Sharing the kinetic energy among the terms of the potential −1/r^(3/2) + 2 ln r + r²

In the continuum in three dimensions, H = −∇² + V(r) (ħ = 1, mass ½), with V(r) = −1/r^(3/2) + 2 ln r + r². Bound the lowest level E for ℓ = 0, ℓ = 1 and ℓ = 3 by splitting H into three one-term problems. Errors, in brackets, are relative to the kinetic energy.

Bounds are rounded outwards (lower ones down, upper ones up), and the scaled levels ε are rounded down. Errors come from the printed numbers.

Give each term a share x of T = −∇². The lowest level of a sum is at least the sum of the lowest levels, which by scaling are ε/x³ for −1/r^(3/2), 2[ε − ½ ln(2/x)] for 2 ln r and √x ε for r². Each ε is the level for coefficients of unit size. It depends on λ, where the centrifugal term is (λ² − ¼)/r². For r², ε = 2 + 2λ. Validated node counts bound ε from below in the other cases. The best shares make ⟨T⟩ equal in the pieces' own ground states. Next, λ²/r² can have its own shares y, so that a piece's kinetic part is proportional to x(−d²/dr² − 1/(4r²)) + yλ²/r², and its own λ is λ√(y/x). The best y make the pieces agree on ⟨1/r²⟩ too. Moments are uncertified, as is a piece's slack, which is its energy in the true state minus its lowest level. Errors are measured from the middle of the true level's interval.

For ℓ = 0, λ = 0.5, and the true level has 0.1969 < E < 0.1970, ⟨T⟩ ≈ 4.50 and ⟨1/r²⟩ ≈ 9.19. With ε = −0.29863, 1.04433 and 3, equal shares give −8.063 + 0.297 + 1.732, or E ≥ −6.04 (139%), and ⟨T⟩ ≈ 72.6, 3.00 and 2.60. Shares 0.667, 0.222 and 0.111 give −1.006 − 0.110 + 0.999, or E ≥ −0.12 (7.0%), with ⟨T⟩ ≈ 4.53, 4.50 and 4.50, and ⟨1/r²⟩ ≈ 10.9, 7.32 and 6.00. With both kinds of share:
term | x | y | own λ | ε | level | ⟨1/r²⟩ | share of slack
−1/r^(3/2) | 0.45 | 0.8361 | 0.68154 | −0.0912866 | −1.002 | 9.66 | 49%
2 ln r | 0.33 | 0.121 | 0.30277 | 0.869879 | −0.062 | 9.65 | 9%
r² | 0.22 | 0.0429 | 0.22079 | 2.44158 | 1.145 | 9.66 | 42%
This sums to E ≥ 0.08 (2.6%), so y removes 63% of the error. The radial function exp(−½r/b) has ⟨H⟩ ≈ 0.25/b² − 0.443113/b^(3/2) + 1.84557 + 2 ln b + 12b². At b = 0.233 that is 4.6050 − 3.9399 − 1.0679 + 0.6515, so E ≤ 0.249 (1.2%). The radial function exp(−½(r/b)^1.1) has ⟨H⟩ ≈ 0.352931/b² − 0.563599/b^(3/2) + 1.47074 + 2 ln b + 7.84916b². At b = 0.282 that is 4.4380 − 3.7635 − 1.0610 + 0.6242, so E ≤ 0.238 (0.91%).

For ℓ = 1, λ = 1.5, and the true level has 4.71807 < E < 4.71808, ⟨T⟩ ≈ 3.51 and ⟨1/r²⟩ ≈ 1.02. With ε = −0.00265371, 1.64114 and 5, equal shares give −0.072 + 1.491 + 2.887, or E ≥ 4.30 (12%), and ⟨T⟩ ≈ 0.645, 3.00 and 4.33. Shares 0.218, 0.283 and 0.499 give −0.256 + 1.327 + 3.532, or E ≥ 4.60 (3.4%), with ⟨T⟩ ≈ 3.52, 3.53 and 3.54, and ⟨1/r²⟩ ≈ 1.28, 1.06 and 0.944. With both kinds of share:
term | x | y | own λ | ε | level | ⟨1/r²⟩
−1/r^(3/2) | 0.055 | 0.279 | 3.3784 | −0.0000392389 | −0.23585 | 1.02
2 ln r | 0.25 | 0.301 | 1.6459 | 1.7048 | 1.33016 | 1.03
r² | 0.695 | 0.42 | 1.1661 | 4.33213 | 3.61155 | 1.03
This sums to E ≥ 4.705 (0.37%), so y removes 89% of the error. The radial function r exp(−½(r/b)^1.6) has ⟨H⟩ ≈ 1.46107/b² − 0.486099/b^(3/2) + 1.21373 + 2 ln b + 4.35167b². At b = 0.645 that is 3.51198 − 0.93839 + 0.33672 + 1.81040, so E ≤ 4.7208 (0.078%).

For ℓ = 3, λ = 3.5, and the true level has 9.907557 < E < 9.907558, ⟨T⟩ ≈ 5.21 and ⟨1/r²⟩ ≈ 0.337. With ε = −0.000032362, 2.28414 and 9, equal shares give −0.001 + 2.777 + 5.196, or E ≥ 7.97 (37%), and ⟨T⟩ ≈ 0.00786, 3.00 and 7.79. Shares 0.0657, 0.192 and 0.7423 give −0.1141 + 2.2249 + 7.7541, or E ≥ 9.864 (0.84%), with ⟨T⟩ ≈ 5.21, 5.21 and 5.22, and ⟨1/r²⟩ ≈ 0.387, 0.353 and 0.332. With both kinds of share:
term | x | y | own λ | ε | level | ⟨1/r²⟩
−1/r^(3/2) | 0.011 | 0.0752 | 9.1513 | −0.000000143157 | −0.10756 | 0.337
2 ln r | 0.13 | 0.208 | 4.4272 | 2.48304 | 2.23271 | 0.338
r² | 0.859 | 0.7168 | 3.1972 | 8.3944 | 7.78012 | 0.337
This sums to E ≥ 9.9052 (0.045%), so y removes 95% of the error. The radial function r³ exp(−½(r/b)^1.8) has ⟨H⟩ ≈ 3.354407/b² − 0.3094187/b^(3/2) + 1.673464 + 2 ln b + 6.050364b². At b = 0.802 that is 5.215153 − 0.430809 + 1.232171 + 3.891618, so E ≤ 9.90814 (0.011%).